Adsorbed layer on the square lattice, with V₁, V₃ and Y

The infinite square lattice consists of the integer points (x, y), with metric R² = x² + y². Each site has an occupation n = 0 or 1, and H = Σ V nᵢnⱼ + Σ Y nᵢnⱼnₖnₗ, counting each pair once, with couplings labelled by symmetry class. The particles model adatoms on the hollow sites of an fcc(100) face, ignoring any lower symmetry of the substrate. Y acts on every image of the square (0,0), (1,0), (0,1), (1,1) (1 per site).

class | R² | example | pairs per site
1 | 1 | (0,0) to (1,0) | 2
3 | 4 | (0,0) to (2,0) | 2

Bound the least energy per site E₀ at each coverage θ from 0 to 1, for (V₁, V₃, Y) = (5, 1, −1), (10, 1, −2), (4, 1, 1), (20, 11, 8), (6, 1, 3), (6, −1, −2), (4, −3, 2), (−3, 1, 1), (20, 10, −3) and (−5, 3, −1).

With spatial averages θ = ⟨n⟩, P = ⟨nᵢnⱼ⟩ and U = ⟨nᵢnⱼnₖnₗ⟩, the energy per site is E = 2V₁P₁ + 2V₃P₃ + YU. An inequality that holds in every state of a small cluster can be averaged over all the cluster's symmetry images. That makes it a linear constraint on these moments in any configuration, periodic or not. Below, a, b, c, … are the values on a cluster's sites, in order, and brackets give the classes of their pairs. Coexisting domains of two structures attain the chord between their points (θ, E). Kanamori's method proves a chord to be E₀ by writing E minus the chord as a sum of nonnegative terms.

For (5, 1, −1), E = 10P₁ + 2P₃ − U. A search of periodic cells suggests these structures, with moments (θ, P₁, P₃, U):
I: the empty lattice; (0, 0, 0, 0); E = 0
II: particles only where x − y ≡ 0 mod 3 (3-site cell); (1/3, 0, 0, 0); E = 0
III: particles only where x + y ≡ 0 mod 2 (2-site √2×√2 cell); (1/2, 0, 1/2, 0); E = 1
IV: vacancies only where x − y ≡ 0 mod 3 (3-site cell); (2/3, 1/3, 1/3, 0); E = 4
V: the full lattice; (1, 1, 1, 1); E = 11

On the square a (0,0), b (1,0), c (0,1), d (1,1), add these lines, whose means follow the arrows:
  ab + ac + bd + cd → 4P₁
  −4abcd → −4U
Over 2⁴ states the least sum is 0, so L₁ = P₁ − U ≥ 0.
Chord I–II is exact, as E = L₁ + 9P₁ + 2P₃ ≥ 0.
On the straight row a (0,0), b (1,0), c (2,0) [ab, bc in class 1; ac in 3], the integer N = a+b+c has ⟨N⟩ = 3θ and ⟨N²⟩ = 3θ + 4P₁ + 2P₃, so (N−1)(N−2) ≥ 0 gives L₂ = 1 − 3θ + 2P₁ + P₃ ≥ 0.
Chord II–III is exact, as E − (6θ − 2) = L₁ + 2L₂ + 5P₁ ≥ 0.
On (0,0), (1,0) [in class 1], L₃ = ⟨(1−a)(1−b)⟩ = 1 − 2θ + P₁ ≥ 0.
On a (0,0), b (1,0), c (2,0), d (0,1), e (1,1), add:
  −e − 2(a + b + d) → −7θ
  ab + ad + be + de → 4P₁
  ac → P₃
  bd − ce → 0, in a further class 2, with R² = 2
  −abde → −U
Over 2⁵ states the least sum is −3, so L₄ = 3 − 7θ + 4P₁ + P₃ − U ≥ 0.
Chord III–IV is exact, as E − (18θ − 8) = L₂ + 4L₃ + L₄ ≥ 0.
On (0,0), (2,0) [in class 3], L₅ = ⟨(1−a)(1−b)⟩ = 1 − 2θ + P₃ ≥ 0.
Chord IV–V is exact, as E − (21θ − 10) = 6L₃ + L₄ + L₅ ≥ 0.

So at chemical potential μ the ground state has θ = 1/3 for 0 < μ < 6, θ = 1/2 for 6 < μ < 18 and θ = 2/3 for 18 < μ < 21. A linear program at fixed θ also bounds E₀, starting from the range that the one-site moment leaves each term alone (Fréchet's inequalities). The table gives its bound at the θ of II, III and IV as larger clusters are admitted, and the worst gap there, relative to the 31/16 by which III beats a random arrangement with the same θ, which has E = 47/16.

θ | 1/3 | 1/2 | 2/3 | gap
each term alone (Fréchet) | −1/3 | −1/2 | 10/3 | 77%
plus L on ≤ 3 sites | −1/3 | 1/2 | 10/3 | 34%
plus L on ≤ 4 sites | 0 | 1 | 11/3 | 17%
plus L on ≤ 5 sites | 0 | 1 | 4 | 0

For (10, 1, −2), E = 20P₁ + 2P₃ − 2U. The candidates are:
I: θ = 0, E = 0
II: θ = 1/3, E = 0
III: θ = 1/2, E = 1
V: θ = 1, E = 20

Chord I–II is exact, as E = 2L₁ + 18P₁ + 2P₃ ≥ 0.
Chord II–III is exact, as E − (6θ − 2) = 2L₁ + 2L₂ + 14P₁ ≥ 0.
Chord III–V is exact, as E − (38θ − 18) = 12L₃ + 2L₄ ≥ 0.
So θ = 1/3 for 0 < μ < 6 and θ = 1/2 for 6 < μ < 38.

For (4, 1, 1), E = 8P₁ + 2P₃ + U. The candidates are:
I: θ = 0, E = 0
II: θ = 1/3, E = 0
III: θ = 1/2, E = 1
IV: θ = 2/3, E = 10/3
VI: vacancies only where 2x − y ≡ 0 mod 5 (5-site √5×√5 cell); (4/5, 3/5, 3/5, 1/5); E = 31/5
V: θ = 1, E = 11

Chord I–II is exact, as E = 8P₁ + 2P₃ + U ≥ 0.
Chord II–III is exact, as E − (6θ − 2) = 2L₂ + 4P₁ + U ≥ 0.
Chord III–IV is exact, as E − (14θ − 6) = 2L₂ + 4L₃ + U ≥ 0.
On a (0,−1), b (−1,0), c (0,0), d (1,0), e (0,1), f (1,1), add:
  −3(d + e) − 6(a + b) → −18θ
  2(ac + bc) − (cd + ce) → 2P₁
  2(ae + bd) → 4P₃
  2(ab + ad + be) − 2de − 4cf → 0, in class 2
  4cdef → 4U
Over 2⁶ states the least sum is −10, so L₆ = 5 − 9θ + P₁ + 2P₃ + 2U ≥ 0.
Chord IV–VI is exact, as E − ((43/2)θ − 11) = (15/2)L₃ + L₅ + (1/2)L₆ ≥ 0.
On the sites of L₁, add:
  2(a + b + c + d) → 8θ
  −3(ab + ac + bd + cd) → −12P₁
  4abcd → 4U
Over 2⁴ states the least sum is 0, so L₇ = 2θ − 3P₁ + U ≥ 0.
Chord VI–V is exact, as E − (24θ − 13) = 11L₃ + 2L₅ + L₇ ≥ 0.
So θ = 1/3 for 0 < μ < 6, θ = 1/2 for 6 < μ < 14, θ = 2/3 for 14 < μ < 43/2 and θ = 4/5 for 43/2 < μ < 24.

For (20, 11, 8), E = 40P₁ + 22P₃ + 8U. The candidates are:
I: θ = 0, E = 0
II: θ = 1/3, E = 0
VII: particles only where x − y ≡ 0, 1 mod 4 (4-site cell); (1/2, 1/4, 0, 0); E = 10
IV: θ = 2/3, E = 62/3
VI: θ = 4/5, E = 194/5
V: θ = 1, E = 70

Chord I–II is exact, as E = 40P₁ + 22P₃ + 8U ≥ 0.
Chord II–VII is exact, as E − (60θ − 20) = 20L₂ + 2P₃ + 8U ≥ 0.
Chord VII–IV is exact, as E − (64θ − 22) = 20L₂ + 2L₅ + 8U ≥ 0.
Chord IV–VI is exact, as E − (136θ − 70) = 36L₃ + 14L₅ + 4L₆ ≥ 0.
Chord VI–V is exact, as E − (156θ − 86) = 64L₃ + 22L₅ + 8L₇ ≥ 0.
So θ = 1/3 for 0 < μ < 60, θ = 1/2 for 60 < μ < 64, θ = 2/3 for 64 < μ < 136 and θ = 4/5 for 136 < μ < 156.

For (6, 1, 3), E = 12P₁ + 2P₃ + 3U. The candidates are:
I: θ = 0, E = 0
II: θ = 1/3, E = 0
III: θ = 1/2, E = 1
IV: θ = 2/3, E = 14/3
VIII: vacancies only where 2x + y ≡ 0 mod 4 (4-site cell); (3/4, 1/2, 5/8, 0); E = 29/4
VI: θ = 4/5, E = 9
V: θ = 1, E = 17

Chord I–II is exact, as E = 12P₁ + 2P₃ + 3U ≥ 0.
Chord II–III is exact, as E − (6θ − 2) = 2L₂ + 8P₁ + 3U ≥ 0.
Chord III–IV is exact, as E − (22θ − 10) = 2L₂ + 8L₃ + 3U ≥ 0.
Chord IV–VIII is exact, as E − (31θ − 16) = 11L₃ + L₆ + U ≥ 0.
Chord VIII–VI is exact, as E − (35θ − 19) = 14L₃ + L₆ + L₇ ≥ 0.
Chord VI–V is exact, as E − (40θ − 23) = 21L₃ + 2L₅ + 3L₇ ≥ 0.
So θ = 1/3 for 0 < μ < 6, θ = 1/2 for 6 < μ < 22, θ = 2/3 for 22 < μ < 31, θ = 3/4 for 31 < μ < 35 and θ = 4/5 for 35 < μ < 40.

For (6, −1, −2), E = 12P₁ − 2P₃ − 2U. The candidates are:
I: θ = 0, E = 0
III: θ = 1/2, E = −1
V: θ = 1, E = 8

On the sites of L₅, L₈ = ⟨b(1−a)⟩ = θ − P₃ ≥ 0.
Chord I–III is exact, as E + 2θ = 2L₁ + 2L₈ + 10P₁ ≥ 0.
Chord III–V is exact, as E − (18θ − 10) = 2L₁ + 10L₃ + 2L₈ ≥ 0.
So θ = 1/2 for −2 < μ < 18.

For (4, −3, 2), E = 8P₁ − 6P₃ + 2U. The candidates are:
I: θ = 0, E = 0
III: θ = 1/2, E = −3
IX: vacancies only at (0,0), with periods (2,0), (0,2) (4-site 2×2 cell); (3/4, 1/2, 3/4, 0); E = −1/2
V: θ = 1, E = 4

Chord I–III is exact, as E + 6θ = 6L₈ + 8P₁ + 2U ≥ 0.
Chord III–IX is exact, as E − (10θ − 8) = 8L₃ + 6L₈ + 2U ≥ 0.
Chord IX–V is exact, as E − (18θ − 14) = 14L₃ + 2L₇ + 6L₈ ≥ 0.
So θ = 1/2 for −6 < μ < 10 and θ = 3/4 for 10 < μ < 18.

For (−3, 1, 1), E = −6P₁ + 2P₃ + U. The candidates are:
I: θ = 0, E = 0
X: vacancies only where 3x + 2y ≡ 0, 1, 3, 10 mod 12 (12-site cell); (2/3, 1/2, 1/3, 1/4); E = −25/12
V: θ = 1, E = −3

On the sites of L₂, (a−b+c)(a−b+c−1) ≥ 0 gives L₉ = θ − 2P₁ + P₃ ≥ 0.
On a (0,0), b (1,0), c (2,0), d (0,1), e (1,1), f (2,1), g (0,2), k (1,2), l (2,2), add:
  7e + a + b + c + d + f + g + k + l → 15θ
  −2(ab + ad + bc + cf + dg + fl + gk + kl) − 3(be + de + ef + ek) → −28P₁
  ac + ag + bk + cl + df + gl → 6P₃
  bd + bf + dk + fk − (ae + ce + eg + el) → 0, in class 2
  2(abde + bcef + degk + efkl) → 8U
Over 2⁹ states the least sum is 0, so L₁₀ = 15θ − 28P₁ + 6P₃ + 8U ≥ 0.
Chord I–X is exact, as E + (25/8)θ = (5/4)L₉ + (1/8)L₁₀ ≥ 0.
On a (0,0), b (1,0), c (2,0), d (0,1), e (1,1), f (2,1), add:
  2(b + e) + a + c + d + f → 8θ
  −2(ab + ad + bc + be + cf + de + ef) → −14P₁
  ac + df → 2P₃
  2(abde + bcef) → 4U
Over 2⁶ states the least sum is 0, so L₁₁ = 4θ − 7P₁ + P₃ + 2U ≥ 0.
Chord X–V is exact, as E − (−(11/4)θ − 1/4) = (1/4)L₅ + (5/4)L₉ + (1/2)L₁₁ ≥ 0.
So θ = 2/3 for −25/8 < μ < −11/4. At θ = 2/3 the linear program's bound, with Fréchet's inequalities always kept, drops from −25/12 to −7/3 without L₉. No other single L matters there.

For (20, 10, −3), E = 40P₁ + 20P₃ − 3U. The candidates are:
I: θ = 0, E = 0
II: θ = 1/3, E = 0
XI: particles only at (0,0), (1,1), (1,2), (0,3), with periods (2,2), (2,−2) (8-site 2√2×2√2 cell); (1/2, 1/4, 0, 1/8); E = 77/8
XII: vacancies only at (0,0), (2,0), (1,1), (1,2), with periods (3,0), (0,3) (9-site 3×3 cell); (5/9, 2/9, 2/9, 1/9); E = 13
IV: θ = 2/3, E = 20
V: θ = 1, E = 57

Chord I–II is exact, as E = 3L₁ + 37P₁ + 20P₃ ≥ 0.
On the sites of L₁₁, add:
  −(a + b + c + d + e + f) → −6θ
  2be + ab + bc + de + ef → 6P₁
  ac + df → 2P₃
  −2(abde + bcef) → −4U
Over 2⁶ states the least sum is −2, so L₁₂ = 1 − 3θ + 3P₁ + P₃ − 2U ≥ 0.
Chord II–XI is exact, as E − ((231/4)θ − 77/4) = (71/4)L₂ + (3/2)L₁₂ + (3/4)P₃ ≥ 0.
On the sites of L₁₀, add:
  e − 2(a + c + g + l) − 3(b + d + f + k) → −19θ
  ab + ad + bc + be + cf + de + dg + ef + ek + fl + gk + kl → 12P₁
  ac + ag + bk + cl + df + gl → 6P₃
  bd + bf + dk + fk − (ae + ce + eg + el) → 0, in class 2
  −(abde + bcef + degk + efkl) → −4U
Over 2⁹ states the least sum is −7, so L₁₃ = 7 − 19θ + 12P₁ + 6P₃ − 4U ≥ 0.
Chord XI–XII is exact, as E − ((243/4)θ − 83/4) = (31/2)L₂ + (3/4)L₁₃ ≥ 0.
On the sites of L₁₁, add:
  −(b + e) − 2(a + c + d + f) → −10θ
  ab + ad + bc + cf + de + ef → 6P₁
  ac + df → 2P₃
  −(abde + bcef) → −2U
Over 2⁶ states the least sum is −4, so L₁₄ = 2 − 5θ + 3P₁ + P₃ − U ≥ 0.
On a (−1,0), b (0,0), c (1,0), d (2,0), e (−1,1), f (0,1), g (1,1), k (2,1), l (0,2), m (2,2), add:
  −2m − 3(a + e) − 4l − 5(c + d + g + k) − 7(b + f) → −46θ
  3(ab + bc + bf + cg + dk + ef + fg) + 2(fl + km) + cd + gk → 27P₁
  3(ac + eg) + 2(bl + dm + lm) + bd + fk → 14P₃
  ck + dg − 2gm → 0, in class 2
  bk + df − 2cm → 0, in a further class 4, with R² = 5
  bcfg − 3(abef + cdgk) → −5U
Over 2¹⁰ states the least sum is −17, so L₁₅ = 17 − 46θ + 27P₁ + 14P₃ − 5U ≥ 0.
Chord XII–IV is exact, as E − (63θ − 22) = (25/2)L₂ + (1/2)L₁₄ + (1/2)L₁₅ ≥ 0.
Chord IV–V is exact, as E − (111θ − 54) = 31L₃ + 17L₅ + 3L₁₄ ≥ 0.
So θ = 1/3 for 0 < μ < 231/4, θ = 1/2 for 231/4 < μ < 243/4, θ = 5/9 for 243/4 < μ < 63 and θ = 2/3 for 63 < μ < 111.

For (−5, 3, −1), E = −10P₁ + 6P₃ − U. The candidates are:
I: θ = 0, E = 0
XI: θ = 1/2, E = −21/8
V: θ = 1, E = −5

On the sites of L₁₁, add:
  2be → 2P₁
  ac + df → 2P₃
  −2(abde + bcef) → −4U
Over 2⁶ states the least sum is 0, so L₁₆ = P₁ + P₃ − 2U ≥ 0.
Chord I–XI is exact, as E + (21/4)θ = (21/4)L₉ + (1/2)L₁₆ + (1/4)P₃ ≥ 0.
Chord XI–V is exact, as E − (−(19/4)θ − 1/4) = (1/4)L₅ + (21/4)L₉ + (1/2)L₁₆ ≥ 0.
So θ = 1/2 for −21/4 < μ < −19/4. At θ = 1/2 the linear program's bound drops from −21/8 to −105/32 without L₉ and −8/3 without L₁₆. No other single L matters there.

The searches whose results were kept took 0.9 s.